One- and two-photon Jaynes–Cummings model with a Kerr term: bounds on ⟨σz⟩

A doublet (σz = ±1, σ₊ = σ₋† = |↑⟩⟨↓|) couples to an untruncated oscillator a. In units of a's quantum,
H = a†a + 2.5σz + 0.05a†²a² + 0.1(a²σ₊ + a†²σ₋) + (aσ₊ + a†σ₋).
Enclose ⟨σz⟩ in the lowest of the states that H connects to |1,↓⟩ (one quantum).

Bounds are rounded outwards (lower ones down, upper ones up), and pivots are rounded down. Widths come from the printed numbers.

a²σ₊ annihilates |1,↓⟩, and aσ₊ and a†²σ₋ alternately generate |1,↓⟩, |0,↑⟩, |2,↓⟩, |1,↑⟩, |3,↓⟩, …. In this chain d(n) = ⟨n|H|n⟩ and β(n) = ⟨n−1|H|n⟩², counting sites from 0.
|j+1,↓⟩: d(2j) = (j+1) − 2.5 + 0.05j(j+1) = 0.05j² + 1.05j − 1.5, β(2j) = 0.01j(j+1).
|j,↑⟩: d(2j+1) = 0.05j² + 0.95j + 2.5, β(2j+1) = j+1.
Thus d = −1.5, 2.5, −0.4, 3.5, 0.8, 4.6, 2.1, 5.8, … and β = 0, 1, 0.02, 2, 0.06, 3, 0.12, 4, ….

The lowest state is a trial state for H + εσz, whose lowest level therefore obeys E(ε) ≤ E(0) + ε⟨σz⟩. So E(0) is needed from above, and E(±ε) from below. The state ψ = (100, −24, 4, −1) has Σψ² = 10593 and Σdψ² = −15000 + 1440 − 6.4 + 3.5 = −13562.9, and the links subtract 2(2400√1 + 96√0.02 + 4√2) ≥ 4838.4, so ⟨H⟩ ≤ (−13562.9 − 4838.4)/10593 ≤ −1.7371. Its own value of σz, (−10000 + 576 − 16 + 1)/10593 ≈ −0.891, is no bound.

For ε = 0.05, d(2j) = 0.05j² + 1.05j − 1.55 and d(2j+1) = 0.05j² + 0.95j + 2.55. For any weight q > 0, a link can lower the energy by at most qψ(n)² + (β/q)ψ(n−1)², by a completed square. So H ≥ diag R, with R(n) = d(n) − q(n) − β(n+1)/q(n+1) and q(0) = 0. The weights q(2j) = 0.32(j+1) and q(2j+1) = 1.6(j+1) give, for n ≥ 1,
R(2j) = 0.05j² + 1.05j − 1.55 − 0.32(j+1) − 0.625 = 0.05j² + 0.73j − 2.495,
R(2j+1) = 0.05j² + 0.95j + 2.55 − 1.6(j+1) − 0.03125(j+1) = 0.05j² − 0.68125j + 0.91875.
Beyond site 3, R(n) ≥ R(15) = −1.4 ≥ x = −1.7821, so there the pivots of H − x, eliminated inwards by p(n) = d(n) − x − β(n+1)/p(n+1), are at least q(n). From q(4) = 0.96, rounding down:
p(3): 5.3321 − 0.06/0.96 → 5.2696
p(2): 1.3321 − 2/5.2696 → 0.9525
p(1): 4.3321 − 0.02/0.9525 → 4.3111
p(0): 0.2321 − 1/4.3111 → 0.0001
All are positive, so E(0.05) ≥ −1.7821.

For ε = −0.05, d(2j) = 0.05j² + 1.05j − 1.45 and d(2j+1) = 0.05j² + 0.95j + 2.45. The same q gives R(2j) = 0.05j² + 0.73j − 2.395 and R(2j+1) = 0.05j² − 0.68125j + 0.81875. Beyond site 3, R(n) ≥ R(15) = −1.5 ≥ x = −1.6928, and from q(4) = 0.96:
p(3): 5.1428 − 0.06/0.96 → 5.0803
p(2): 1.3428 − 2/5.0803 → 0.9491
p(1): 4.1428 − 0.02/0.9491 → 4.1217
p(0): 0.2428 − 1/4.1217 → 0.0001
So E(−0.05) ≥ −1.6928.

Hence ⟨σz⟩ ≥ (−1.7821 + 1.7371)/0.05 = −0.9 and ⟨σz⟩ ≤ (−1.7371 + 1.6928)/0.05 = −0.886. With more digits in the energies:
last site kept | ε | lower | upper | width/range of σz
1 | ±0.1 | −0.915 | −0.871 | 0.022
1 | ±0.01 | −1.06 | −0.72 | 0.17
1 | ±0.001 | −2.56 | 0.77 | 1.7
3 | ±0.1 | −0.8979 | −0.8886 | 0.0047
3 | ±0.01 | −0.8945 | −0.8924 | 0.0011
3 | ±0.001 | −0.899 | −0.887 | 0.0060
6 | ±0.1 | −0.8979 | −0.8887 | 0.0046
6 | ±0.01 | −0.89390 | −0.89298 | 4.6e-4
6 | ±0.001 | −0.893491 | −0.893398 | 4.7e-5

The curvature −E″(0) ≈ 0.091 adds about 0.091|ε| to the width at small ε, while errors in the energies are divided by |ε|. From the row with last site 6 and ε = ±0.001, −0.893491 ≤ ⟨σz⟩ ≤ −0.893398.